Combining N-representability conditions on a budget: 10 electrons in 8 orbitals of methylketene with its C2–H8 bond stretched to 2.05 Å

Methylketene (C₃H₄O, SMILES CC=C=O, with its heavy atoms numbered from the left), with its C2–H8 bond stretched from 1.08 to 2.05 Å. Its heavy atoms lie in the xy plane. Bond lengths in Å: C2–C3 1.29; C3–O 1.17. We keep 10 electrons in 8 atom-centred combinations of RHF/cc-pVDZ orbitals, and freeze the other 20. They are 1 = sp(O), 2 = p(C3), 3 = p(O), 4 = pz(O), 5 = sp(C2→H8), 6 = s(H8), 7 = pz(C2), 8 = pz(C3).

H = Σ h_pq E_pq + ½ Σ (pq|rs)(E_pq E_rs − δ_qr E_ps), where E_pq = a_p†a_q + b_p†b_q, and a and b annihilate up and down electrons. Our bounds are for this finite model, defined by these rounded integrals, with h_pq = h_qp, (pq|rs) = (qp|rs) = (rs|pq) and all others zero. Repulsion integrals under 2 were replaced by their mean field. All energies are in millihartree.
h11 = −4973, h22 = −3556, h33 = −4749, h44 = −4741, h55 = −2876, h66 = −2062, h77 = −2824, h88 = −3531, h12 = 2, h13 = −6, h15 = −7, h16 = 2, h23 = −120, h25 = −77, h26 = 19, h35 = −9, h36 = −14, h47 = −22, h48 = −155, h56 = −77, h78 = −94
(11|11) = 889, (11|22) = 338, (11|33) = 750, (11|44) = 747, (11|55) = 180, (11|66) = 128, (11|77) = 191, (11|88) = 330, (22|22) = 659, (22|33) = 394, (22|44) = 384, (22|55) = 323, (22|66) = 183, (22|77) = 339, (22|88) = 587, (33|33) = 828, (33|44) = 741, (33|55) = 199, (33|66) = 138, (33|77) = 211, (33|88) = 375, (44|44) = 820, (44|55) = 199, (44|66) = 137, (44|77) = 212, (44|88) = 384, (55|55) = 674, (55|66) = 314, (55|77) = 553, (55|88) = 322, (66|66) = 642, (66|77) = 248, (66|88) = 181, (77|77) = 611, (77|88) = 352, (88|88) = 653
(12|12) = 5, (13|13) = 109, (14|14) = 108, (18|18) = 4, (23|23) = 7, (25|25) = 4, (27|27) = 2, (28|28) = 34, (34|34) = 42, (48|48) = 6, (56|56) = 8, (57|57) = 46, (58|58) = 2, (78|78) = 7
(11|23) = −22, (11|25) = −7, (11|26) = −2, (11|35) = 7, (11|36) = 3, (11|47) = 13, (11|48) = −13, (11|78) = −11, (22|23) = −4, (22|25) = −9, (22|26) = −2, (22|47) = −2, (22|56) = −6, (22|78) = −11, (33|23) = −12, (33|25) = −9, (33|26) = −3, (33|35) = 7, (33|36) = 3, (33|47) = 11, (33|48) = −2, (33|78) = −13, (44|23) = −11, (44|25) = −9, (44|26) = −3, (44|35) = 6, (44|36) = 3, (44|47) = 12, (44|48) = −2, (44|78) = −14, (55|13) = 2, (55|23) = −9, (55|25) = −10, (55|26) = 3, (55|35) = 8, (55|36) = −2, (55|47) = 10, (55|48) = −9, (55|56) = −16, (55|78) = −10, (66|12) = −2, (66|13) = 4, (66|23) = −2, (66|36) = 5, (66|47) = 2, (66|48) = −2, (66|56) = −8, (77|23) = −9, (77|25) = −5, (77|26) = 2, (77|35) = 6, (77|36) = −2, (77|47) = 10, (77|48) = −11, (77|56) = −19, (77|78) = −5, (88|23) = −5, (88|25) = −7, (88|26) = −2, (88|47) = −4, (88|56) = −6, (88|78) = −11
(12|13) = −13, (13|15) = 2, (14|17) = 4, (14|18) = −11, (23|48) = 4, (25|78) = 3, (27|57) = 2, (28|34) = 5, (28|57) = 3, (45|57) = 2, (48|78) = −2, (57|58) = −4

What is the best lower bound on the energy E of the lowest singlet that we can find, if the conditions that we add to P, Q and G may cost 6000 in all? The variational 2-RDM (two-electron reduced density matrix) lower bound, or bootstrap, is a semidefinite program. Its unknowns are the one- and two-body moments (expectation values), and it minimizes ⟨H⟩ under conditions that the true state meets. The moments that it finds, the minimizer, need not be those of any state. They can be taken real, and averaged over spin rotations and the changes of orbitals' signs that leave H unchanged. We start with the sum rules ⟨N⟩ = 10, ⟨E_pq N⟩ = 10⟨E_pq⟩ and ⟨S²⟩ = 0, and with ⟨O†O⟩ ≥ 0 for every O that removes two electrons (the P condition), adds two (Q) or moves one (G).

For orbital 1, say, α1 = a1†a1, β1 = b1†b1, α1′ = 1 − α1, n1 = E11, m1 = 2 − n1, q1 = n1 − 1, S1 is its spin, and z1 and s1 project on zero and single occupation. A configuration lists the number of electrons in each orbital. The upper bound comes from a trial state, here the lowest singlet eigenvector, at −22916.711. Its main configurations, with their weights rounded down, are 21121111 20.3%, 20221111 11.4%, 21121120 8.7%, 20211112 5.2%, 20211121 4.9%, 20221120 4.7%. Numbers are computed in floating point unless they are called proved. Proved bounds are rounded outwards. Unproved energies and gains can be off by 1 in their last digit, as we round them so that they add up. Working uses the printed numbers, an expectation value given without working uses the unrounded moments, and a 0 may be a small number rounded.

P, Q and G give −22932.744, which leaves a gap of 16.033. We show a few of the moments, rounded, in units of 10⁻⁴. We mostly pick ones that differ a lot from the trial state's, or that a test below depends on.
moment | meaning | trial state | minimizer
q7 | excess electrons in pz(C2) | 2769 | 2641
s7 | pz(C2) singly occupied | 5808 | 5973
s8 | pz(C3) singly occupied | 5889 | 6140
S2·S5 | spin correlation of p(C3) and sp(C2→H8) | −465 | −783
S2·S7 | spin correlation of p(C3) and pz(C2) | −83 | −217
S4·S8 | spin correlation of pz(O) and pz(C3) | −957 | −1134
E52 | an electron from p(C3) to sp(C2→H8) | 2898 | 3262
Against the trial state, the minimizer changes the terms of H that move no electrons by −26.21. Among the others, it saves most on moving an electron from p(C3) to sp(C2→H8) (−10.33), then an electron from pz(O) to pz(C3) (−4.26).

Erdahl's T1 condition is ⟨O†O + OO†⟩ ≥ 0 for any sum O of products of three annihilators. The three-body terms cancel. T2 is like T1, but for products of a creator followed by two annihilators. The negative eigenvalues of the whole T1 matrix, over spin orbitals, add up to −4553 in those units, with most weight on products of the orbitals 478 (8%), 378 (6%), 235 (6%) and 237 (4%). Those of T2 add up to −20332, led by 2†78 (2%), 5†67 (2%), 7†48 (2%) and 5†56 (1%).

To find the numbered tests, we scan thousands of simple inequalities at the minimizer, and pick a few that it breaks, favouring short ones with a large estimated gain.

(1) X = α7 + α8 − α4′ takes integer values, so X(X − 1) ≥ 0.
⟨½X(X − 1)⟩ = ⟨α4′ − α4′α7 − α4′α8 + α7α8⟩ = 1461 − 1366 − 1437 + 1277 = −65, which is impossible. The trial state gives 15.2.

(2) X = m4 − q7 − q8, or 4 less the electrons in pz(O), pz(C2) and pz(C3), takes integer values, so X² ≥ X.
⟨X⟩ = ⟨m4 − q7 − q8⟩ = 2923 − 2641 − (−239) = 521
⟨X²⟩ = ⟨2 + m4 + 2 z4 − s7 − s8 − 2 m4q7 − 2 m4q8 + 2 q7q8⟩ = 20000 + 2923 + 2(58) − 5973 − 6140 − 2(1408) − 2(1312) + 2(−2611) = 264
⟨½X(X − 1)⟩ = ½(264) − ½(521) = −128.5, which is impossible. The trial state gives 8.1.

(3) X = m4 − m1 − q7 − q8 takes integer values, so X² ≥ X.
⟨X⟩ = ⟨m4 − m1 − q7 − q8⟩ = 2923 − 14 − 2641 − (−239) = 507
⟨X²⟩ = ⟨2 + m1 + m4 + 2 z1 + 2 z4 − s7 − s8 − 2 m1m4 + 2 m1q7 + 2 m1q8 − 2 m4q7 − 2 m4q8 + 2 q7q8⟩ = 20000 + 14 + 2923 + 2(6) + 2(58) − 5973 − 6140 − 2(0) + 2(0) + 2(−2) − 2(1408) − 2(1312) + 2(−2611) = 286
⟨½X(X − 1)⟩ = ½(286) − ½(507) = −110.5, which is impossible. The trial state gives 28.3.

(4) X = α1′ + β7 + β8 − β4′ takes integer values, so X(X − 1) ≥ 0.
⟨½X(X − 1)⟩ = ⟨β4′ − α1′β4′ + α1′β7 + α1′β8 − β4′β7 − β4′β8 + β7β8⟩ = 1461 − 0 + 3 + 3 − 1366 − 1437 + 1277 = −59, which is impossible. The trial state gives 21.9. Mixing in 59/80.9 ≈ 73% of the trial state would repair it, so alone it can close at most that much of the gap.

Braces limit O to some orbitals. Three sets in braces give the orbitals for each of O's three factors. Doublet or quartet limits O to that spin. We can ask that a few orbitals have a positive reduced density matrix, with only the electron numbers and spins that the other orbitals can complete. Its higher moments are new unknowns, shared with any other condition on those orbitals.
A condition's cost is its number of Lagrange multipliers: one for an equation or inequality, and r(r + 1)/2 for each spin block with r rows, which makes 6304 for P, Q and G. Its least eigenvalue is that of its matrix at the current minimizer, in the moments' units, with a row for each distinct product of operators. Its gain is the rise in the bound when we add it and solve again. A density matrix has a row for each allowed state. Higher moments are chosen to make the least eigenvalue as large as possible, even where kept conditions share them.
These are the candidates, each tried on its own. Some come from the tests. The others are of types drawn at random, with any orbitals picked from many choices for a large estimated gain, at this minimizer or at the one with another candidate added.
condition | cost | least eigenvalue | gain
(a) (2) alone | 1 | – | 0.623
(b) (4) alone | 1 | – | 0.912
(c) density matrix of {4,5,7,8} | 902 | −2.9 | 5.436
(d) density matrix of {3,4,7,8} | 902 | −2.4 | 4.416
(e) density matrices of {2,3,5,6} and {2,5,6,7} | 1804 | −2.8 | 6.768
(f) quartet T2 on {2,3,4,6,7,8}†{2,5,6,7}{3,5,6,7} | 1830 | −108 | 2.171
(g) T1 on {3,7,8}{5,7,8}{2,4,5,6,7} | 1964 | −99 | 3.537
(h) T1 on {2,3,4,5,7,8} | 2695 | −117 | 4.867

Do the gains add? We try some pairs.
conditions | cost | sum of their gains | gain together
(a) and (e) | 1805 | 7.391 | 6.774
(a) and (g) | 1965 | 4.160 | 3.550
(b) and (e) | 1805 | 7.680 | 6.768
(c) and (e) | 2706 | 12.204 | 9.948
(c) and (g) | 2866 | 8.973 | 6.223
(c) and (h) | 3597 | 10.303 | 6.686
(d) and (e) | 2706 | 11.184 | 10.295
(d) and (f) | 2732 | 6.587 | 6.300
(d) and (g) | 2866 | 7.953 | 5.821
(e) and (f) | 3634 | 8.939 | 7.085
(e) and (g) | 3768 | 10.305 | 7.851
(g) and (h) | 4659 | 8.404 | 5.618
Of these pairs, (c) and (h) overlap most, by 3.617. No pair gains much more than its parts.

These are all the combinations that fit the budget and leave no room for another candidate.
conditions | cost | sum of their gains | gain together
(a), (b), (c), (d), (e) and (f) | 5440 | 20.326 | 11.483
(a), (b), (c), (d), (e) and (g) | 5574 | 21.692 | 11.379
(a), (b), (c), (d), (f) and (g) | 5600 | 17.095 | 8.654
(a), (b), (c), (d) and (h) | 4501 | 16.254 | 7.591
(a), (b), (c), (e) and (h) | 5403 | 18.606 | 10.665
(a), (b), (c), (f) and (h) | 5429 | 14.009 | 8.074
(a), (b), (c), (g) and (h) | 5563 | 15.375 | 7.068
(a), (b), (d), (e) and (h) | 5403 | 17.586 | 10.913
(a), (b), (d), (f) and (h) | 5429 | 12.989 | 7.327
(a), (b), (d), (g) and (h) | 5563 | 14.355 | 6.621
(a), (b), (e), (f) and (g) | 5600 | 14.011 | 8.118
We keep (a), (b), (c), (d), (e) and (f). Adding up the separate gains would have chosen (a), (b), (c), (d), (e) and (g), and lost 0.104.

The gap is now 4.550. What is still wrong with the minimizer?
moment | meaning | trial state | minimizer
S2·S7 | spin correlation of p(C3) and pz(C2) | −83 | −209
S2·S8 | spin correlation of p(C3) and pz(C3) | 109 | 257
S3·S7 | spin correlation of p(O) and pz(C2) | 90 | 208
E52 | an electron from p(C3) to sp(C2→H8) | 2898 | 3025
E82² | a pair from p(C3) to pz(C3) | −90 | −265
Against the trial state, the minimizer changes the terms of H that move no electrons by −7.82. Among the others, it saves most on moving an electron from p(C3) to sp(C2→H8) (−3.59).

The negative eigenvalues of T1 add up to −1170, led by 667 (6%), 568 (6%), 235 (5%) and 237 (5%). Those of T2 add up to −5613, led by 5†67 (3%), 6†58 (3%), 8†23 (2%) and 2†78 (2%).

T2′ extends T2 by letting each of its two squares add its own single annihilators, on any of the same orbitals, to O.
Leaving out each addition in turn would lose 0.000, 0.000, 0.854, 1.118, 2.993 and 0.286. So (2), for one, could now be dropped. For comparison, P, Q and G would leave 7.379 with all of T1 at a cost of 15792, or 0.750 with all of T2′ at a cost of 164856.

For the conditions that we kept, the Lagrange multipliers write H as a constant plus terms with nonnegative expectation values (a sum-of-squares certificate, too long to print). Rounding them and the trial state, checking in exact arithmetic and rounding the result outwards proves −22921.261 ≤ E ≤ −22916.710.
Evaluating the certificate in the trial state shows where the remaining gap is, rounded so as to add up: 0.124 in P, 0.600 in Q, 2.215 in G, 0.254 in the density matrix of {4,5,7,8}, 0.285 in the density matrix of {3,4,7,8}, 0.711 in the density matrices of {2,3,5,6} and {2,5,6,7} and 0.361 in quartet T2 on {2,3,4,6,7,8}†{2,5,6,7}{3,5,6,7}. The other conditions have under 0.001 each.